Ising model on the lattice of corner-sharing octahedra, with J₁, J₂, W₁, W₂ and h

The infinite lattice of corner-sharing octahedra consists of the integer points (x, y, z) with exactly one odd coordinate, with metric R² = x² + y² + z². Each site has a spin σ = ±1, and H = Σ J σᵢσⱼ + Σ W σᵢσⱼσₖ − Σ h σᵢ, counting each pair once, with couplings labelled by symmetry class. W₁ acts on every image of the equilateral triangle (1,0,0), (0,1,0), (0,0,1) (8/3 per site). W₂ acts on every image of the right triangle (−1,0,0), (1,0,0), (0,1,0) (4 per site).

class | R² | example | pairs per site
1 | 2 | (1,0,0) to (0,1,0) | 4
2 | 4 | (0,1,0) to (2,1,0), ends share 2 class-1 neighbours | 2

Bound the ground-state energy per site, E₀, for (J₁, J₂, W₁, W₂, h) = (4, 3, −1, −1, 21), (4, 2, −1, 1, 15) and (10, 5, 3, 2, 86).

With spatial averages M = ⟨σ⟩, C = ⟨σᵢσⱼ⟩ and T = ⟨σᵢσⱼσₖ⟩, the energy per site is E = 4J₁C₁ + 2J₂C₂ + (8/3)W₁T₁ + 4W₂T₂ − hM. An inequality that holds in every state of a small cluster can be averaged over all the cluster's symmetry images. That makes it a linear constraint on these moments in any configuration, periodic or not. Below, a, b, c, … are the values on a cluster's sites, in order, and brackets give the classes of their pairs. Each step adds a constraint that the last optimum violates, and minimizes E again. The steps were picked from a wider search, with the final certificate known.

For (4, 3, −1, −1, 21), E = −21M + 16C₁ + 6C₂ − (8/3)T₁ − 4T₂. Term by term, E ≥ −149/3 at the moments (M, C₁, C₂, T₁, T₂) = (1, −1, −1, 1, 1).
On the pair a (1,0,0), b (0,1,0) [in class 1], L₁ = ⟨(1−a)(1−b)⟩ = 1 − 2M + C₁ ≥ 0. It was −2 at the last optimum; now linear programming gives E ≥ −86/3 at (0, −1, −1, 1, 1).
On the right triangle a (1,0,0), b (0,1,0), c (2,1,0) [ab, ac in class 1; bc in 2], ⟨(a+b+c)²⟩ = 3 + 4C₁ + 2C₂ ≥ 1, as the sum is odd, so L₂ = 1 + 2C₁ + C₂ ≥ 0. It was −2; now E ≥ −139/6 at (1/2, 0, −1, 1, 1).
On (0,1,0), (2,1,0) [in class 2], L₃ = ⟨(1−a)(1−b)⟩ = 1 − 2M + C₂ ≥ 0. It was −1; now E ≥ −21 at (1/3, −1/3, −1/3, 1, 1).
On (1,0,0), (0,1,0), (0,0,1) [all pairs in class 1; abc in T₁], L₄ = ⟨(1−a)(1−b)(1−c)⟩ = 1 − 3M + 3C₁ − T₁ ≥ 0. It was −2; now E ≥ −47/3 at (1/3, −1/3, −1/3, −1, 1).
On (−1,0,0), (1,0,0), (0,1,0), add these lines, whose means follow the arrows:
  −(a + b) → −2M
  ac + bc → 2C₁
  −2abc → −2T₂
Over 2³ states the least sum is −2, so L₅ = 1 − M + C₁ − T₂ ≥ 0. It was −2/3; now E ≥ −13 at (1/3, −1/3, −1/3, −1, 1/3).
On the square a (1,0,0), b (0,1,0), c (2,1,0), d (1,2,0) [ab, ac, bd, cd in 1; ad, bc in 2], ⟨(a+b+c+d−1)²⟩ = 5 − 8M + 8C₁ + 4C₂ ≥ 1, so L₆ = 1 − 2M + 2C₁ + C₂ ≥ 0. It was −2/3; now E ≥ −38/3 at (0, 0, −1, 1, 1).
On the tetrahedron a (−1,0,0), b (1,0,0), c (0,1,0), d (0,0,1), add:
  −(a + b) → −2M
  2cd + ac + ad + bc + bd → 6C₁
  −(acd + bcd) → −2T₁
  −2(abc + abd) → −4T₂
Over 2⁴ states the least sum is −2, so L₇ = 1 − M + 3C₁ − T₁ − 2T₂ ≥ 0. It was −2; now E ≥ −67/6 at (1/2, 0, 0, −1/2, 1/2).
The certificate is E + 67/6 = (13/4)L₃ + (23/12)L₄ + (5/2)L₅ + (11/4)L₆ + (3/4)L₇, in which no term is negative. From above, a search of periodic cells suggests σ = −1 only at (2,1,0), (2,3,0), (0,0,1), (1,2,2), (3,2,2), (0,0,3), with periods (4,0,0), (0,4,0), (0,0,4) (24-site cell). Per cell 48 of 96 and 24 of 48 pairs are antiparallel, which matches the optimum, so E₀ = −67/6.
Relative to the ordering energy (a uniformly random configuration’s energy minus this one’s), 67/6, the gap went 345%, 157%, 107%, 88%, 40%, 16%, 13%, 0, and dropping one constraint reopens it to 58% (L₃), 9.0% (L₄), 16% (L₆) or 13% (L₇). Dropping just L₅ costs nothing. For general couplings the multipliers are (4J₂ + h − 8J₁ − 8W₁ − 4W₂)/4 on L₃, (12W₂ + 3h − 12J₂ − 8W₁)/12 on L₄, (8W₁ + h − 4J₂ − 4W₂)/2 on L₅, (8J₁ + 4J₂ + 8W₁ + 4W₂ − h)/4 on L₆ and (4J₂ − 8W₁ − 4W₂ − h)/4 on L₇. Varying W₂ alone, the proof holds for −35/12 ≤ W₂ ≤ −1/4.

For (4, 2, −1, 1, 15), E = −15M + 16C₁ + 4C₂ − (8/3)T₁ + 4T₂. With L₁ to L₇, E ≥ −32/3 at (0, −2/3, 1/3, −1, −1).
On (1,0,0), (0,1,0), (0,0,1) [all pairs in class 1], (a+b+c)² ≥ 1 gives L₈ = 1 + 3C₁ ≥ 0. It was −1, but (0, −1/3, −1/3, 0, −1) still reaches −32/3.
On the sites of L₇, add:
  −(a + b) → −2M
  2cd − (ac + ad + bc + bd) → −2C₁
  −(acd + bcd) → −2T₁
  2(abc + abd) → 4T₂
Over 2⁴ states the least sum is −2, so L₉ = 1 − M − C₁ − T₁ + 2T₂ ≥ 0. It was −2/3; now E ≥ −31/3 at (1/3, −1/3, 1/3, −1, −1).
On a (0,−1,0), b (−1,0,0), c (1,0,0), d (0,1,0), e (0,0,1), add:
  −4e → −4M
  3(ab + ac + bd + cd) + 2(ae + be + ce + de) → 20C₁
  abe + ace + bde + cde → 4T₁
  6(abc + abd + acd + bcd) + 4(ade + bce) → 32T₂
Over 2⁵ states the least sum is −12, so L₁₀ = 3 − M + 5C₁ + T₁ + 8T₂ ≥ 0. It was −8; now E ≥ −8 at (0, −1/6, −2/3, 1/2, −1/3).
The certificate is E + 8 = (1/2)L₂ + (7/3)L₄ + (7/2)L₆ + (2/3)L₉ + (1/3)L₁₀. Take σ = −1 only where 3x + 2y + z ≡ 0, 1, 3, 4 mod 8 (12-site cell). Per cell 28 of 48 and 20 of 24 pairs are antiparallel, which matches the optimum, so E₀ = −8.
Relative to the ordering energy, 8, the gap went 33%, 33%, 29%, 0, and dropping one constraint reopens it to 4.2% (L₂), 31% (L₄), 13% (L₆), 8.3% (L₉) or 29% (L₁₀). As C₂ = −2/3 + (1/2)L₂ − (5/12)L₄ + (1/2)L₆ + (1/3)L₉ − (1/12)L₁₀, any configuration within ε of E₀ has −2/3 − (1/4)ε ≤ C₂ ≤ −2/3 + ε.

For (10, 5, 3, 2, 86), E = −86M + 40C₁ + 10C₂ + 8T₁ + 8T₂. With L₁ to L₁₀, E ≥ −105/2 at (1/2, 0, 0, −1, −3/16).
On (1,0,0), (0,1,0), (0,0,1), add:
  −(a + b + c) → −3M
  −(ab + ac + bc) → −3C₁
  3abc → 3T₁
Over 2³ states the least sum is −3, so L₁₁ = 1 − M − C₁ + T₁ ≥ 0. It was −1/2; now E ≥ −49 at (1/2, 0, 0, −1/2, −1/4).
On the regular octahedron a (0,0,−1), b (0,−1,0), c (−1,0,0), d (1,0,0), e (0,1,0), f (0,0,1), add:
  −2(a + b + c + d + e + f) → −12M
  abc + abd + ace + ade + bcf + bdf + cef + def → 8T₁
  abe + abf + acd + acf + adf + aef + bcd + bce + bde + bef + cde + cdf → 12T₂
Over 2⁶ states the least sum is −8, so L₁₂ = 2 − 3M + 2T₁ + 3T₂ ≥ 0. It was −5/4; now E ≥ −137/3 at (1/2, 0, 0, −1/2, 1/6).
The certificate is E + 137/3 = (83/3)L₁ + (5/2)L₃ + (15/2)L₆ + (8/3)L₁₁ + (8/3)L₁₂. Take σ = −1 only at (0,0,−1), (2,1,0), (0,3,0), (0,0,1), (1,2,2), (3,2,2), with periods (4,0,0), (2,4,0), (2,0,4) (24-site cell). Per cell 48 of 96 and 24 of 48 pairs are antiparallel, which matches the optimum, so E₀ = −137/3.
Relative to the ordering energy, 137/3, the gap went 15%, 7.3%, 0, and dropping one constraint reopens it to 3.6% (L₃), 11% (L₆), 2.9% (L₁₁) or 7.3% (L₁₂). Dropping just L₁ costs nothing. The simpler choice of σ = −1 only where 2x + z ≡ 0 mod 4 (6-site cell) has moments (1/3, −1/3, 1/3, −1, 1/3), so the certificate's nonzero term is L₃ = 2/3, and it lies (5/2)·(2/3) = 5/3 above the lower bound.

The searches whose results were kept took 2 s.